Ground-state bootstrap of a triangle of quartic oscillators with a tail

On the whole of ℝ⁴, with ħ = 1, H = ½(p_x² + p_y² + p_z² + p_w²) + V and
  V = (x² + y² + z² + w²) + 0.25(x⁴ + y⁴ + z⁴ + w⁴) + 0.1[(x − y)⁴ + (x − z)⁴ + (y − z)⁴ + (z − w)⁴].
Bound the ground energy E₀ on both sides.

Bounds, including derived ones, are rounded outwards (lower ones down, upper ones up). Widths, growth factors and percentages come from the printed numbers, and keep two significant digits.

Expanded, V = 0.45x⁴ − 0.4x³y − 0.4x³z + 0.6x²y² + 0.6x²z² − 0.4xy³ − 0.4xz³ + 0.45y⁴ − 0.4y³z + 0.6y²z² − 0.4yz³ + 0.55z⁴ − 0.4z³w + 0.6z²w² − 0.4zw³ + 0.35w⁴ + x² + y² + z² + w². The ground state is invariant under (x, y, z, w) → (−x, −y, −z, −w) and (x, y) → (y, x). The partial derivatives of V are
  V_x = 1.8x³ − 1.2x²y − 1.2x²z + 1.2xy² + 1.2xz² − 0.4y³ − 0.4z³ + 2x
  V_y = −0.4x³ + 1.2x²y − 1.2xy² + 1.8y³ − 1.2y²z + 1.2yz² − 0.4z³ + 2y
  V_z = −0.4x³ + 1.2x²z − 1.2xz² − 0.4y³ + 1.2y²z − 1.2yz² + 2.2z³ − 1.2z²w + 1.2zw² − 0.4w³ + 2z
  V_w = −0.4z³ + 1.2z²w − 1.2zw² + 1.4w³ + 2w
Stationarity, ⟨[H, O]⟩ = 0, gives
  O = xp_x: ⟨p_x²⟩ = 1.8⟨x⁴⟩ − 1.2⟨x³y⟩ − 1.2⟨x³z⟩ + 1.2⟨x²y²⟩ + 1.2⟨x²z²⟩ − 0.4⟨xy³⟩ − 0.4⟨xz³⟩ + 2⟨x²⟩
  O = zp_z: ⟨p_z²⟩ = −0.4⟨x³z⟩ + 1.2⟨x²z²⟩ − 1.2⟨xz³⟩ − 0.4⟨y³z⟩ + 1.2⟨y²z²⟩ − 1.2⟨yz³⟩ + 2.2⟨z⁴⟩ − 1.2⟨z³w⟩ + 1.2⟨z²w²⟩ − 0.4⟨zw³⟩ + 2⟨z²⟩
  O = wp_w: ⟨p_w²⟩ = −0.4⟨z³w⟩ + 1.2⟨z²w²⟩ − 1.2⟨zw³⟩ + 1.4⟨w⁴⟩ + 2⟨w²⟩
  O = xp_z − zp_x: −0.4⟨x⁴⟩ − 0.6⟨x³z⟩ + 1.2⟨x²yz⟩ − 0.4⟨xy³⟩ − 1.2⟨xyz²⟩ + ⟨xz³⟩ − 1.2⟨xz²w⟩ + 1.2⟨xzw²⟩ − 0.4⟨xw³⟩ + 0.4⟨y³z⟩ + 0.4⟨z⁴⟩ = 0
  O = xp_w − wp_x: −1.8⟨x³w⟩ + 1.2⟨x²yw⟩ + 1.2⟨x²zw⟩ − 1.2⟨xy²w⟩ − 0.4⟨xz³⟩ − 1.2⟨xzw²⟩ + 1.4⟨xw³⟩ + 0.4⟨y³w⟩ + 0.4⟨z³w⟩ = 0
  O = yp_z − zp_y: −0.4⟨x³y⟩ + 0.4⟨x³z⟩ + 1.2⟨xy²z⟩ − 1.2⟨xyz²⟩ − 0.4⟨y⁴⟩ − 0.6⟨y³z⟩ + ⟨yz³⟩ − 1.2⟨yz²w⟩ + 1.2⟨yzw²⟩ − 0.4⟨yw³⟩ + 0.4⟨z⁴⟩ = 0
So E₀ = ⟨ε⟩, with ε = 1.35x⁴ − 1.2x³y − 1.2x³z + 1.8x²y² + 1.8x²z² − 1.2xy³ − 1.2xz³ + 1.35y⁴ − 1.2y³z + 1.8y²z² − 1.2yz³ + 1.65z⁴ − 1.2z³w + 1.8z²w² − 1.2zw³ + 1.05w⁴ + 2x² + 2y² + 2z² + 2w².

Every state has ⟨O†O⟩ ≥ 0, and the ground state also has ⟨O†[H, O]⟩ ≥ 0, as O cannot lower its energy. For O = ∂_x + W, with a polynomial W, these are ⟨P⟩ ≥ 0 and ⟨N⟩ ≥ 0, where
  P = xV_x + W² − W_x, N = ½V_xx − 2WV_x + 0.5|∇W|², and likewise in the other variables.

From below:
  O = ∂_x + 1.7x − 0.1y − 0.1z: P₁ = 1.8x⁴ − 1.2x³y − 1.2x³z + 1.2x²y² + 1.2x²z² − 0.4xy³ − 0.4xz³ + 4.89x² − 0.34xy − 0.34xz + 0.01y² + 0.02yz + 0.01z² − 1.7
  O = ∂_y − 0.1x + 1.7y − 0.1z: P₂ = −0.4x³y + 1.2x²y² − 1.2xy³ + 1.8y⁴ − 1.2y³z + 1.2y²z² − 0.4yz³ + 0.01x² − 0.34xy + 0.02xz + 4.89y² − 0.34yz + 0.01z² − 1.7
  O = ∂_z − 0.1x − 0.1y + 1.8z − 0.1w: P₃ = −0.4x³z + 1.2x²z² − 1.2xz³ − 0.4y³z + 1.2y²z² − 1.2yz³ + 2.2z⁴ − 1.2z³w + 1.2z²w² − 0.4zw³ + 0.01x² + 0.02xy − 0.36xz + 0.02xw + 0.01y² − 0.36yz + 0.02yw + 5.24z² − 0.36zw + 0.01w² − 1.8
  O = ∂_w − 0.1z + 1.6w: P₄ = −0.4z³w + 1.2z²w² − 1.2zw³ + 1.4w⁴ + 0.01z² − 0.32zw + 4.56w² − 1.6
  ε − 0.5P₁ − 0.5P₂ − 0.5P₃ − 0.5P₄ = 0.45x⁴ − 0.4x³y − 0.4x³z + 0.6x²y² + 0.6x²z² − 0.4xy³ − 0.4xz³ + 0.45y⁴ − 0.4y³z + 0.6y²z² − 0.4yz³ + 0.55z⁴ − 0.4z³w + 0.6z²w² − 0.4zw³ + 0.35w⁴ − 0.455x² + 0.33xy + 0.34xz − 0.01xw − 0.455y² + 0.34yz − 0.01yw − 0.635z² + 0.34zw − 0.285w² + 3.4
This is 3.11 plus a sum of squares, whose exact Gram matrix has size 11.
Hence E₀ ≥ 3.11.

From above:
  O = ∂_x + 2.1x − 0.1y − 0.1z: N₅ = −7.56x⁴ + 5.4x³y + 5.4x³z − 5.28x²y² − 0.48x²yz − 5.28x²z² + 1.92xy³ + 0.24xy²z + 0.24xyz² + 1.92xz³ − 0.08y⁴ − 0.08y³z − 0.08yz³ − 0.08z⁴ − 5.7x² − 0.8xy − 0.8xz + 0.6y² + 0.6z² + 3.215
  O = ∂_y − 0.1x + 2.1y − 0.1z: N₆ = −0.08x⁴ + 1.92x³y − 0.08x³z − 5.28x²y² + 0.24x²yz + 5.4xy³ − 0.48xy²z + 0.24xyz² − 0.08xz³ − 7.56y⁴ + 5.4y³z − 5.28y²z² + 1.92yz³ − 0.08z⁴ + 0.6x² − 0.8xy − 5.7y² − 0.8yz + 0.6z² + 3.215
  O = ∂_z − 0.1x − 0.1y + 2.3z − 0.1w: N₇ = −0.08x⁴ − 0.08x³y + 2.08x³z − 0.08x³w + 0.24x²yz − 5.76x²z² + 0.24x²zw − 0.08xy³ + 0.24xy²z − 0.48xyz² + 5.96xz³ − 0.48xz²w + 0.24xzw² − 0.08xw³ − 0.08y⁴ + 2.08y³z − 0.08y³w − 5.76y²z² + 0.24y²zw + 5.96yz³ − 0.48yz²w + 0.24yzw² − 0.08yw³ − 10.12z⁴ + 5.96z³w − 5.76z²w² + 2.08zw³ − 0.08w⁴ + 0.6x² − 0.8xz + 0.6y² − 0.8yz − 5.9z² − 0.8zw + 0.6w² + 3.66
  O = ∂_w − 0.1z + 2w: N₈ = −0.08z⁴ + 1.84z³w − 5.04z²w² + 5.08zw³ − 5.6w⁴ + 0.6z² − 0.8zw − 5.9w² + 3.005
  −ε − 0.28N₅ − 0.28N₆ − 0.25N₇ − 0.28N₈ = 0.8092x⁴ − 0.8296x³y − 0.8096x³z + 0.02x³w + 1.1568x²y² + 0.0072x²yz + 1.1184x²z² − 0.06x²zw − 0.8296xy³ + 0.0072xy²z − 0.0144xyz² − 0.8052xz³ + 0.12xz²w − 0.06xzw² + 0.02xw³ + 0.8092y⁴ − 0.8096y³z + 0.02y³w + 1.1184y²z² − 0.06y²zw − 0.8052yz³ + 0.12yz²w − 0.06yzw² + 0.02yw³ + 0.9472z⁴ − 0.8052z³w + 1.0512z²w² − 0.7424zw³ + 0.538w⁴ − 0.722x² + 0.448xy + 0.424xz − 0.722y² + 0.424yz − 1.029z² + 0.424zw − 0.498w² − 3.5568
This is −3.96 plus a sum of squares, whose exact Gram matrix has size 11.
Hence E₀ ≤ 3.96.

Give weight 1 to x, y, z and w and weight 2 to each momentum. Both conditions, for all O up to a total weight, and stationarity, for products of two such O, form a semidefinite program in the moments. Its least and greatest ⟨H⟩ bound E₀, and its duals are checked exactly. The width between the bounds is relative to the zero-point energy, E₀ − min V ≈ 3.45.

constraints | free moments | lower | upper | width | seconds
⟨V⟩ with position moments only | 29 | 0 | none | — | 0.05
weight 2, without ⟨O†[H, O]⟩ ≥ 0 | 26 | 3.17 | none | — | 0.07
weight 2 (19 operators) | 26 | 3.17 | 3.85 | 0.20 | 0.1
weight 3 (55 operators) | 88 | 3.44832 | 3.466 | 0.0051 | 1
weight 4 (140 operators) | 228 | 3.4491977 | 3.449297 | 2.9×10⁻⁵ | 19

Trial states give E₀ ≤ 3.475 (Hartree product) and E₀ ≤ 3.4492003 (15 oscillator states a variable). The bootstrap's upper bound passes the first at weight 3.

With constraints left out at weight 3, each bound's distance from the opposite end of the best interval, [3.4491977, 3.4492003], grows by the factor in brackets:

restriction | lower | upper
no O above weight 2 mixes three variables | 3.44831 (×1.0) | 3.466 (×1.0)
⟨O†O⟩ only without momenta | 1.97 (×1700) | 3.81 (×21)
⟨O†[H, O]⟩ ≥ 0 only to weight 2, stationarity kept | 3.17 (×320) | 3.85 (×24)
no O of weight 3 acts on z | 3.366 (×95) | 3.58 (×7.8)

The same constraints bound other means. The further columns are uncertified.

mean of | certified at weight 3 | a loose optimum at weight 2, without ⟨O†[H, O]⟩ ≥ 0 | Hartree product state
x² | [0.2576, 0.2606] | 0.29 | 0.25
z² | [0.2434, 0.2467] | 0.27 | 0.24
w² | [0.2737, 0.2766] | 0.31 | 0.27
xy | [0.0194, 0.0221] | 0.014 | 0 within 10⁻⁴
zw | [0.0180, 0.0205] | 0.012 | 0 within 10⁻⁴
yw | [0.0016, 0.0031] | 0.0013 | 0 within 10⁻⁴
x⁴ | [0.1938, 0.2000] | 0.10 | 0.18
p_x² | [0.9756, 0.9825] | 0.87 | 0.99

The covariance of x and y is in [0.0194, 0.0221], so they are correlated. A Gaussian with variances 0.25, 0.25, 0.24 and 0.27 gives E₀ ≤ 3.4826, above the best upper bound by 0.97% of the zero-point energy. The harmonic approximation min V + ½Σω, with min V ≈ 0 and ω ≈ 1.41, 1.41, 1.41, 1.41, gives 2.82, which is provably too low.